Forces and potentials from energy bounds for ¹Σ⁺ and ³Σ⁺ in LiHeH₂⁵⁺ (line with spacings R, 2R and R, R = 1.25 bohr)

Two electrons move in the continuum around fixed nuclei: He, Li, H(1) and H(2) lie on a line in that order, with spacings R, 2R and R, where R = 1.25. In atomic units Ĥ = h₁ + h₂ + 1/r₁₂, with h = −∇²/2 − 2/r_He − 3/r_Li − 1/r_H(1) − 1/r_H(2). Energies omit the nuclear repulsion, 1/1.25 + 6/1.25 + 3/2.5 + 2/3.75 + 3/3.75 + 2/5 ≈ 8.533. The point group is C∞v, of whose rotations about the z axis only multiples of 45° are used to sort the states. In each of the sectors ¹Σ⁺ (totally symmetric) and ³Σ⁺, the levels are E₀ ≤ E₁ ≤ …, with each multiplet counted once. What does an enclosure of E₀ prove about the exact state?

Bounds are rounded outwards (lower ones and ρ down, upper ones up), and the factor 2λ + 2c − s is rounded up. Relative widths come from the printed numbers.

Certified lower bounds on the levels of h include −6.826 (1σ), −4.531 (2σ), −3.034 (3σ) and −2.561 (4σ). Their sums bound the levels of Ĥ, as the repulsion is positive. Bazley's projection, 1/r₁₂ ≥ (Q r₁₂ Q)⁻¹ with Q spanned by the pairs of 26 orbitals, restores part of it:

sector | some low configurations without repulsion | Bazley's E₀ ≥ | Bazley's E₁ ≥
¹Σ⁺ | (1σ)² −13.652, 1σ 2σ −11.357, 1σ 3σ −9.860 | −12.135 | −10.357
³Σ⁺ | 1σ 2σ −11.357, 1σ 3σ −9.860, 1σ 4σ −9.387 | −10.587 | −9.403

A normalized ψ of K correlated Gaussians has λ = ⟨Ĥ⟩ and r = (Ĥ − λ)ψ. Even with half its kinetic energy, h is certified to stay above −13.1. So with T the electrons' kinetic energy and any s > 0, Ĥ + c ≥ (T + s)/2 for c = 26.2 + s/2. Given ρ ≤ E₁ and μ ≥ ⟨r|(Ĥ + c)⁻¹|r⟩, the weighted Temple inequality bounds λ − E₀ by ε = μ(ρ + c)/(ρ − λ). Where Bazley's bound on E₀ is closer, ε is the distance to that. The part χ of ψ orthogonal to the exact state lies above ρ and has ⟨χ|Ĥ − E₀|χ⟩ ≤ ε, so ‖χ‖² ≤ b = ε/(ρ − λ) and ⟨χ|T|χ⟩ ≤ τ = 2ε + (2λ + 2c − s)b. By hydrogen's inequality ⟨χ|1/r|χ⟩ ≤ ‖χ‖‖∇χ‖, its 1/r₁₂ is at most √(bτ), and its Σ1/r over both electrons twice that. For an operator A ≥ 0, √⟨A⟩ obeys the triangle inequality, so the exact mean lies between the two values (√⟨ψ|A|ψ⟩ ± √⟨χ|A|χ⟩)², once the larger is divided by 1 − b. Each step is rounded outwards, with μ covering the rounding of λ, and each ± has one more unit in its last digit for the rounding of the root before it.

¹Σ⁺ has ρ = −10.357, s = 5 and c = 28.7. Some smaller bases give:

K | λ | μ | ε | b | τ | √(T in ψ) ± √τ | exact T
32 | −12.0112 | 0.00220 | 0.0244 | 0.0148 | 0.469 | 2.654 ± 0.686 | [3.8, 11.4]
64 | −12.01213 | 0.000252 | 0.00280 | 0.00170 | 0.0539 | 2.654 ± 0.234 | [5.8, 8.4]
128 | −12.012224 | 1.65×10⁻⁵ | 0.000183 | 0.000111 | 0.00352 | 2.6539 ± 0.0595 | [6.73, 7.37]

At K = 256 (32 s), λ = −12.0122302 and μ = 1.76×10⁻⁶. Rounding up, ε = 0.0000196, b = 0.0000196/1.6552302 = 1.19×10⁻⁵, τ = 2·0.0000196 + 28.38·1.19×10⁻⁵ = 0.000377 and √(bτ) = 6.70×10⁻⁵.

A | mean in ψ | its root ± √(bound in χ) | exact mean | relative width
T | 7.04329 | 2.6539 ± 0.0196 | [6.93, 7.15] | 3.1%
1/r₁₂ | 1.463014 | 1.20955 ± 0.00820 | [1.443, 1.483] | 2.7%
Σ1/r_He | 1.98128 | 1.4076 ± 0.0117 | [1.948, 2.015] | 3.4%
Σ1/r_Li | 5.09495 | 2.2572 ± 0.0117 | [5.04, 5.15] | 2.2%
Σ1/r_H(1) | 0.75795 | 0.8706 ± 0.0117 | [0.737, 0.779] | 5.5%
Σ1/r_H(2) | 0.51317 | 0.7164 ± 0.0117 | [0.496, 0.531] | 6.8%

³Σ⁺ has ρ = −9.403, s = 5 and c = 28.7. Some smaller bases give:

K | λ | μ | ε | b | τ | √(T in ψ) ± √τ | exact T
32 | −10.5720 | 0.00234 | 0.0150 | 0.0129 | 0.434 | 2.722 ± 0.660 | [4.2, 11.6]
64 | −10.57298 | 0.000298 | 0.00492 | 0.00421 | 0.142 | 2.722 ± 0.378 | [5.4, 9.7]
128 | −10.573100 | 2.79×10⁻⁵ | 0.000461 | 0.000394 | 0.0133 | 2.722 ± 0.117 | [6.7, 8.1]

At K = 256 (29 s), λ = −10.5731097 and μ = 2.77×10⁻⁶. Rounding up, ε = 0.0000457, b = 0.0000457/1.1701097 = 3.91×10⁻⁵, τ = 2·0.0000457 + 31.26·3.91×10⁻⁵ = 0.00132 and √(bτ) = 0.000228.

A | mean in ψ | its root ± √(bound in χ) | exact mean | relative width
T | 7.41071 | 2.7223 ± 0.0365 | [7.21, 7.62] | 5.5%
1/r₁₂ | 0.76193 | 0.8729 ± 0.0152 | [0.735, 0.789] | 7.1%
Σ1/r_He | 2.96569 | 1.7221 ± 0.0215 | [2.89, 3.05] | 5.4%
Σ1/r_Li | 3.88812 | 1.9718 ± 0.0215 | [3.80, 3.98] | 4.6%
Σ1/r_H(1) | 0.67809 | 0.8235 ± 0.0215 | [0.643, 0.715] | 11%
Σ1/r_H(2) | 0.47193 | 0.6870 ± 0.0215 | [0.442, 0.502] | 13%

The total energy E is E₀ ∈ [λ − ε, λ] plus the centres' own [8.5333, 8.5334]. The virial theorem gives the force on a uniform stretch, −R dE/dR = E + ⟨T⟩:

state | E | E + ⟨T⟩ | dE/dR | the frame tends to
¹Σ⁺ | [−3.4790, −3.4788] | [3.4510, 3.6712] | [−2.94, −2.76] | expand
³Σ⁺ | [−2.0399, −2.0397] | [5.1701, 5.5803] | [−4.47, −4.13] | expand

The exact means are ordered (with overlapping ones in braces) as follows.
T: ¹Σ⁺ < ³Σ⁺
1/r₁₂: ³Σ⁺ < ¹Σ⁺
Σ1/r_He: ¹Σ⁺ < ³Σ⁺
Σ1/r_Li: ³Σ⁺ < ¹Σ⁺
Σ1/r_H(1): ³Σ⁺ < ¹Σ⁺
Σ1/r_H(2): {³Σ⁺, ¹Σ⁺}